A wire network of four cells at flux 3/8 per square

· · · 1 · ·
2 2 2 1 3 ·
2 2 4 1 3 3

Equal digits mark the unit squares of one cell, and thin wires follow the cells' outlines. With f = 3/8 flux quanta per square, bound the lowest eigenvalue λ of (−i d/ds − a)², where a is the vector potential along a wire and junctions are Kirchhoff. In a superconductor, λ sets the Little–Parks shift of Tc.

Bounds are rounded outwards (lower ones down, upper ones up). Percentages come from the printed bounds.

From the picture's lower left corner, the junctions are at A(3, 2), B(4, 2), C(3, 1), D(2, 0), E(3, 0), F(4, 0). A ring of length P whose flux is δ from an integer costs at least (2πδ/P)². Share out each wire's kinetic energy among rings:

cells enclosed | wires | P | flux | level | share | share×level ≥
2 | AC AD CD | 10 | 15/8 | π²/1600 | 3/10 | 0.0018
3 | BF BF′ | 8 | 9/8 | π²/1024 | 3/10 | 0.0028
4 | CD CE DE | 4 | 3/8 | 9π²/256 | 1/10 | 0.0346
1, 3 | AB AC BF′ CE EF | 12 | 9/4 | π²/576 | 1/10 | 0.0017
1, 4 | AB AC BF CD DE EF | 10 | 3/2 | π²/100 | 1/5 | 0.0197
1, 2, 4 | AB AD BF DE EF | 14 | 27/8 | 9π²/3136 | 1/10 | 0.0028
1, 2, 3, 4 | AB AD BF′ DE EF | 18 | 9/2 | π²/324 | 3/5 | 0.0182

No wire's shares may exceed 1 in all, and each wire collects share×level from every ring through it. The phase θ is for later.

wire | cells beside it | ℓ | θ = 2πf∫x dy | share used | cost per probability
AB | 1 | 3 | −3π/4 | 1 | 0.0017 + 0.0197 + 0.0028 + 0.0182 = 0.0424
AC | 1, 2 | 1 | −9π/4 | 3/5 | 0.0018 + 0.0017 + 0.0197 = 0.0232
AD | 2 | 7 | 0 | 1 | 0.0018 + 0.0028 + 0.0182 = 0.0228
BF | 1, 3 | 2 | −6π | 3/5 | 0.0028 + 0.0197 + 0.0028 = 0.0253
BF′ | 3 | 6 | −33π/4 | 1 | 0.0028 + 0.0017 + 0.0182 = 0.0227
CD | 2, 4 | 2 | −3π/2 | 3/5 | 0.0018 + 0.0346 + 0.0197 = 0.0561
CE | 1, 4 | 1 | −9π/4 | 1/5 | 0.0346 + 0.0017 = 0.0363
DE | 4 | 1 | 0 | 1 | 0.0346 + 0.0197 + 0.0028 + 0.0182 = 0.0753
EF | 1 | 1 | 0 | 1 | 0.0017 + 0.0197 + 0.0028 + 0.0182 = 0.0424

The cheapest wire bounds the whole, so λ ≥ 0.0227, set by BF′. From above, London's trial state has constant modulus. If its phase winds (1, 2, 1, 0) times around the cells, its loop currents 2πj obey Kirchhoff's equations, with lengths as resistances and winding − flux as the source:

8j₁ − j₂ − 2j₃ − j₄ = 1 − 9/8
−j₁ + 10j₂ − 2j₄ = 2 − 15/8
−2j₁ + 8j₃ = 1 − 9/8
−j₁ − 2j₂ + 4j₄ = −3/8

Thus j ≈ (−0.0372, −0.0131, −0.0249, −0.1096), and Σj×(right side) ≈ 0.04723. Times 4π², over the total length 24, this gives λ ≤ 0.07770. The windings (2, 2, 1, 0) give the next-lowest value, 0.1903.

Solving on each wire gives an exact count. The levels below k² number Σ⌊kℓ/π⌋ plus the negative pivots of the Hermitian matrix with diagonal Σ cot kℓ and off-diagonals −Σexp(iθ)/sin kℓ.

Here every kℓ is below π, so only the pivots count.

k | pivots, A to F | count
0.2306 | 5.42, 2.96, 6.46, 4.64, 6.84, 0.0021 | 0
0.2307 | 5.42, 2.95, 6.46, 4.64, 6.84, −0.0026 | 1

The count gives 0.053176 ≤ λ ≤ 0.053223. The rings reach 43% of that upper bound, and London's exceeds it by 46%.

The three methods at this and other fields:

flux f | rings' bound, best shares | λ | London's bound | windings
1/20 | 0.0200 | 0.0325 to 0.0326 | 0.0337 | (0, 0, 0, 0)
1/10 | 0.0354 | 0.0805 to 0.0806 | 0.0845 | (0, 1, 0, 0)
1/5 | 0.0213 | 0.0581 to 0.0582 | 0.0954 | (1, 1, 1, 0)
3/10 | 0.0133 | 0.0440 to 0.0441 | 0.0643 | (1, 2, 1, 0)
3/8 | 0.0238 | 0.053176 to 0.053223 | 0.0777 | (1, 2, 1, 0)
2/5 | 0.0336 | 0.0743 to 0.0744 | 0.116 | (1, 2, 1, 0)
1/2 | 0.0740 | 0.100 to 0.101 | 0.186 | (2, 3, 1, 0)